Magnetization steps of spins 3/2 on a 12-site fragment of the honeycomb lattice

All 12 sites have spin s = 3/2. H = Σ J Sᵢ·Sⱼ over 11 bonds:
J = 1 on 1–2, 2–4, 3–5, 4–5, 4–6, 6–7, 7–9, 8–9, 8–10, 9–11, 11–12
Bound the lowest energy E(S) of each total spin. With M the total Sᶻ, which M are provably the ground state's in H − hM?

Bounds on E(S) are rounded outwards (lower ones down, upper ones up), and the largest ε is rounded up. Gaps, steps and percentages come from the printed numbers.

The polarized state has E(18) = 11×2.25 = 24.75. A magnon Σ uᵢS⁻ᵢ lowers this by ε if εuᵢ = Σⱼ J sⱼ(uᵢ − uⱼ). Here Σⱼ J sⱼ is 1.5 on {1,3,10,12}, 3 on {2,5,6,7,8,11} and 4.5 on {4,9}, which leads to ε(ε − 3)(ε² − (9/2)ε + 9/4)²(ε² − (15/2)ε + 27/4)(ε⁴ − (27/2)ε³ + (225/4)ε² − (297/4)ε + 81/8) = 0. The largest ε is the top root of ε⁴ − (27/2)ε³ + (225/4)ε² − (297/4)ε + 81/8, just under 6.8062. With each spin split into 2s spins 1/2, magnons are bosons whose hard cores and SᶻSᶻ repulsion (J > 0) only raise the energy, so E(18 − k) ≥ 24.75 − 6.8062k, and ε is the saturation field.

For S = 16, split H − 7.2M into solvable pieces, whose minima add up to a lower bound. S(A) sums the spins on the sites A, and a ⊗ b → c gives the sizes of two spins and of their sum. M′ is a piece's own M:
  S₁·S₂ − 3M′ is least at 3/2 ⊗ 3/2 → 2: −0.75 − 3×2 = −6.75; likewise S₃·S₅, S₈·S₁₀ and S₁₁·S₁₂
  0.2 S₂·S₄ − 0.6M′ is least at 3/2 ⊗ 3/2 → 2: 0.2×(−0.75) − 0.6×2 = −1.35; likewise S₄·S₅, S₈·S₉ and S₉·S₁₁
  0.2 S₄·S₆ − 0.6M′ is least at 3/2 ⊗ 3/2 → 2: 0.2×(−0.75) − 0.6×2 = −1.35; likewise S₇·S₉
  S₆·S₇ − 3M′ is least at 3/2 ⊗ 3/2 → 2: −0.75 − 3×2 = −6.75
  0.4 S₄·S(2,5) − 1.8M′ is least at 3/2 ⊗ 3 → 7/2: 0.4×0 − 1.8×(7/2) = −6.3; likewise S₉·S(8,11)
  0.4 S₄·S(2,6) − 1.8M′ is least at 3/2 ⊗ 3 → 7/2: 0.4×0 − 1.8×(7/2) = −6.3; likewise S₄·S(5,6), S₉·S(7,8) and S₉·S(7,11)
Bonds in several pieces get their full J: 2×0.4 + 0.2 = 1 on 2–4, 4–6 (and bonds equivalent by symmetry). The pieces' fields total 3 on 1, 3, 10, 12; 3 + 2×1.8 + 0.6 = 7.2 on 2, 5, 6, 7, 8, 11; 3×1.8 + 3×0.6 = 7.2 on 4, 9. The field missing on single spins costs at most 4×4.2×(3/2) = 25.2. The sum is −4×6.75 − 4×1.35 − 2×1.35 − 6.75 − 2×6.3 − 4×6.3 − 25.2 = −104.85, so at M = S, E(S) ≥ −104.85 + 7.2S.

A moment bound minimizes ⟨H⟩ requiring only ⟨O†O⟩ ≥ 0 for spin polynomials O of a given degree (at degree 3, scalars and vectors on connected sites), and that S² acts as S(S+1) in the moments used. From degree 2 it also uses two facts about a sector's lowest state: ⟨[H, Sᵢ·Sⱼ×Sₖ]⟩ = 0, and ⟨[O, [H, O]]⟩ ≥ 0 for O = Σ c Sᵢ·Sⱼ. At S = 16 the sizes are 19 (<0.1 s), 441 (0.5 s) and 732 (1 s) moments. Certified bounds on E(S), with the pieces retuned for each S:
S | multiplets | magnons ≥ | pieces ≥ | degree 1 ≥ | degree 2 ≥ | degree 3 ≥ | trial ≤
17 | 11 | 17.943 | 17.550 | 0.283 | 17.707 | 17.943 | 17.944
16 | 66 | 11.137 | 10.350 | −4.980 | 11.227 | 11.416 | 11.441
15 | 286 | 4.331 | 3.573 | −9.760 | 5.307 | 5.541 | 5.673
14 | 989 | −2.475 | −2.584 | −14.104 | −0.052 | 0.225 | 0.318
13 | 2871 | −9.281 | −8.250 | −18.055 | −4.848 | −4.526 | −4.341
12 | 7216 | −16.088 | −13.393 | −21.647 | −9.059 | −8.693 | −8.546
11 | 16,016 | −22.894 | −18.250 | −24.904 | −12.737 | −12.341 | −12.131
10 | 31,812 | −29.700 | −22.250 | −27.844 | −16.022 | −15.611 | −15.373
9 | 57,068 | −36.506 | −24.404 | −30.480 | −18.973 | −18.559 | −18.316
8 | 93,016 | −43.312 | −26.558 | −32.818 | −21.613 | −21.208 | −20.964
7 | 138,216 | −50.119 | −28.712 | −34.864 | −23.954 | −23.568 | −23.330
6 | 187,396 | −56.925 | −30.650 | −36.618 | −26.000 | −25.643 | −25.411
5 | 231,308 | −63.731 | −31.941 | −38.079 | −27.746 | −27.429 | −27.207
4 | 258,192 | −70.537 | −32.750 | −39.245 | −29.178 | −28.914 | −28.714
3 | 256,816 | −77.343 | −33.000 | −40.117 | −30.267 | −30.060 | −29.898
2 | 220,286 | −84.150 | −33.250 | −40.716 | −30.944 | −30.788 | −30.688
1 | 149,226 | −90.956 | −33.500 | −41.080 | −31.250 | −31.129 | −31.071
0 | 52,844 | −97.762 | −33.750 | −41.251 | −31.358 | −31.255 | −31.227

Relative to the spectrum's width, about 24.75 + 31.227 = 55.977, the worst gaps to the trial energies are 119% for magnons (at S = 0), 12% for pieces (at S = 10), 32% for degree 1 (at S = 17), 1.2% for degree 2 (at S = 9) and 0.44% for degree 3 (at S = 8).

M = S is lowest wherever its trial energy − hS is below the lower bound − hS′ of every other spin S′. That proves these steps below saturation:
  M = 0 between h = 0 and −31.129 + 31.227 = 0.098
  M = 1 between h = −31.071 + 31.255 = 0.184 and −30.788 + 31.071 = 0.283
  M = 2 between h = −30.688 + 31.129 = 0.441 and −30.06 + 30.688 = 0.628
  M = 3 between h = −29.898 + 30.788 = 0.89 and −28.914 + 29.898 = 0.984
  M = 12 between h = −8.546 + 12.341 = 3.795 and −4.526 + 8.546 = 4.02
  M = 13 between h = −4.341 + 8.693 = 4.352 and 0.225 + 4.341 = 4.566
  M = 14 between h = 0.318 + 4.526 = 4.844 and 5.541 − 0.318 = 5.223
  M = 15 between h = 5.673 − 0.225 = 5.448 and 11.416 − 5.673 = 5.743
  M = 16 between h = 11.441 − 5.541 = 5.9 and 17.943 − 11.441 = 6.502
  M = 17 between h = 17.944 − 11.416 = 6.528 and 24.75 − 17.944 = 6.806
The widest of these, at 8/9 of the full M, spans 8.8% of the saturation field. The table leaves M = 4, 5, 6, 7, 8, 9, 10 and 11 undecided. The graph is bipartite, so Lieb–Mattis gives S = 0 at h = 0 without any numerics.